30 spin-polarized electrons in a three-dimensional parabolic dot

N = 30 spin-polarized electrons have H = Σ½(pᵢ² + rᵢ²) + ΣV(rᵢⱼ) on ℝ³, in oscillator units, with V = 0.5/r for each of 435 pair distances r. This is Hooke's atom with ω = 4 in atomic units. E is the ground-state energy.

Bounds are rounded outwards (lower ones down, upper ones up), and the constants in the Onsager bound in the safe direction. Gaps come from the printed numbers.

Filling shells gives 1 × 1.5 + 3 × 2.5 + 6 × 3.5 + 10 × 4.5 + 10 × 5.5 = 130 for V = 0, of which 128.5 is internal. Keeping fractions x of the internal kinetic energy and y of the trap leaves 128.5√(xy).

Tangent: convexity in r² gives 1/r ≥ 3/(2 × 3.35) − r²/(2 × 3.35³). Over 435 pairs that uses 30 × 0.5/3.35³ = 0.39899 of the trap, so E ≥ 1.5 + 128.5√0.60101 + 326.25/3.35, at least 198.50.

Pairs: give them 0.02 of the kinetic energy and 0.41 of the trap, as 0.04p²/30 + 0.41r²/60 + 0.5/r each. Its levels are certified to be at least 0.2314 in odd states. So E ≥ 1.5 + 128.5√(0.98 × 0.59) + 435 × 0.2314 ≥ 199.86. Giving them everything, as Hall and Post do, yields 169.49.

Onsager: centre a countercharge 30 on the centre of mass, ρ = 0, filling a ball of radius 3.25. Its potential is at least 45(1 − ρ²/31.6875)/3.25, and its self-energy is 540/3.25. Spreading each electron in a ball of radius 3.25/∛30 costs at most 0.9∛30/3.25. As field energy is positive, ΣV + 0.436960 × ½Σρᵢ² ≥ 0.5 × (249.2307 − 25.8140) up to rounding, so E ≥ 1.5 + 128.5√0.563040 + 111.7083, at least 209.62.

From above, average the C(15, 10) determinants of least quanta at internal frequency Ω. By relative quanta q, with 1/r in units of √(Ω/2π):
q | pairs | ⟨1/r⟩ | product
1 | 2415/16 | 4/3 | 201.250
3 | 2715/16 | 1 | 169.688
5 | 1485/16 | 5/6 | 77.344
7 | 345/16 | 35/48 | 15.723
The sum is 464.005, so the energy is 1.5 + 64.25(Ω + 1/Ω) + 92.556√Ω, and Ω = 0.74 gives E ≤ 215.49.

Relative to the shift 215.49 − 130, the gaps are 20% for the tangent, 18% for pairs and 6.9% for Onsager, so 209.62 ≤ E ≤ 215.49.

For other N:
N | free | tangent point | tangent bound | radius | Onsager | Ω | upper
15 | 52.5 | 2.95 | 71.10 | 2.85 | 73.11 | 0.81 | 75.47
29 | 124.5 | 3.35 | 188.80 | 3.25 | 199.09 | 0.74 | 204.72
31 | 135.5 | 3.4 | 208.35 | 3.3 | 220.31 | 0.73 | 226.43
60 | 324 | 3.9 | 568.61 | 3.8 | 617.12 | 0.66 | 631.36